Deep tunnelling of CD₃ in 4-methyl-1H-imidazole

The CD₃ group of 4-methyl-1H-imidazole (SMILES Cc1c[nH]cn1) turns about its C–C bond. In cm⁻¹, on 2π-periodic functions,

H = −2.96 d²/dφ² + V, V = 265(1 − cos 3φ)/2 − 5(1 − cos 6φ)/2.

V was fitted to MP2/def2-TZVP energies along a relaxed scan, and F = 2.96 comes from the reduced moment of inertia; the rounded numbers define H.

The ground state, of energy E₀, has period 2π/3. The lowest level whose state gains a phase exp(2πi/3) over that angle lies higher by δ. Bound δ without subtracting two energies. All claims are about this model, not about experiment.

Bounds on E₀, δ and the integrals M and R are rounded outwards (lower ones down, upper ones up), but the tabulated q± and ψ± to the nearest. Ratios, percentages and bounds on δ come from the printed numbers.

Put θ = 3φ, let ψ be the ground state, and write M = ∫ψ² dθ and R = ∫ψ⁻² dθ over one period. Write the other state as fψ, with f(θ + 2π) = exp(2πi/3)f(θ). Then δ = min 26.64∫ψ²|f′|²/∫ψ²|f|². Over any period f changes by √3|f|, so by Cauchy–Schwarz 3|f|² ≤ R∫ψ²|f′|², and δ ≥ 79.92/(MR). Since 4·5 < 265, V rises all the way from θ = 0 to π, and ψ falls. Now try f = 1 + (exp(2πi/3) − 1)t, with t(θ) = R⁻¹∫₀^θ ψ⁻². It has |f|² = 1 − 3t(1 − t), and ψ²t ≤ θ/R up to π, so ∫ψ²|f|² ≥ M − 3π²/R and δ ≤ 79.92/(MR − 3π²).

A rough E₀ is enough. With c = cos θ, exp(1.4c) has local energy 75.2856 − 95.204c + 57.2144c² ≥ 35.6, which is Barta's lower bound. The state cos^6(θ/2) has ⟨c⟩ = 6/7 and energy 26.64·6²/44 + 265/14 − 5·13/(7·8) ≈ 21.80 + 18.93 − 1.16. So 35.6 ≤ E₀ ≤ 39.6.

Start at the barrier top with ψ = 1, ψ′ = 0, and follow ψ″ = qψ, q = (V − E₀)/26.64, into the well. By Sturm's comparison a larger q makes ψ larger. On 4 steps of 45°, use q₊ = (max V − 35.6)/26.64 or q₋ = (min V − 39.6)/26.64, with values of ψ± at each step's end:

θ | V | q₋ | q₊ | ψ₋ | ψ₊
180° to 135° | 265.0 to 223.7 | 6.910 | 8.611 | 4.00 | 5.06
135° to 90° | 223.7 to 127.5 | 3.300 | 7.060 | 19.8 | 42.4
90° to 45° | 127.5 to 36.3 | −0.1236 | 3.450 | 47.6 | 220
45° to 0° | 36.3 to 0.0 | −1.486 | 0.02659 | held | 550

The first entries are cosh(2.629π/4) and cosh(2.934π/4). ψ₋ is held constant from the step on which it would turn down, since the true ψ keeps rising. Integrating exactly, M ≤ 2∫ψ₊² ≤ 271000 and R ≤ 2∫ψ₋⁻² ≤ 0.767, which already proves δ ≥ 0.000384 cm⁻¹. The table refines the steps, and its starred rows use 39.016 ≤ E₀ ≤ 39.017, from 9 plane waves and a Schur complement.

steps | M | R | δ | upper/lower | time
4 | [5660, 271000] | [0.682, 0.767] | [0.000384, 0.0209] | 54 | 1 ms
20 | [32500, 80400] | [0.685, 0.699] | [0.00142, 0.00360] | 2.5 | 2 ms
100 | [43600, 61100] | [0.6875, 0.6952] | [0.00188, 0.00267] | 1.42 | 9 ms
500 | [46200, 57700] | [0.6880, 0.6947] | [0.00199, 0.00252] | 1.27 | 40 ms
2500 | [46800, 57100] | [0.6881, 0.6946] | [0.00201, 0.00249] | 1.24 | 200 ms
2500* | [48140, 48420] | [0.693555, 0.693608] | [0.002379, 0.002396] | 1.0071 | 200 ms
20000* | [48260, 48298] | [0.6935776, 0.6935856] | [0.0023857, 0.0023898] | 1.0017 | 1.3 s

At 2500 steps the rough E₀ accounts for 97% of ln(upper/lower). In the end E₀ is known to 0.001 cm⁻¹ and δ to 4.1×10⁻⁶, or 0.17% of itself; subtraction would need both levels to 8 digits (uncertified, it gives 0.0023871). Half a tunnelling period of the CD₃ group in 4-methyl-1H-imidazole is about 7.0×10⁻⁹ s. Mathieu's deep-well formula 159.84·√(2/π)·s^(3/4)·exp(−4√s), with s = 265/26.64 ≈ 9.94745 and the term −5(1 − cos 6φ)/2 ignored, gives 0.00237, or 0.993 times the lower bound.

Gaps and ratios use the printed bounds unless stated. Intermediate decimals and uncertified values are each rounded from full precision. The final bounds are the row with 20000 steps, and the worked staircase is the first row.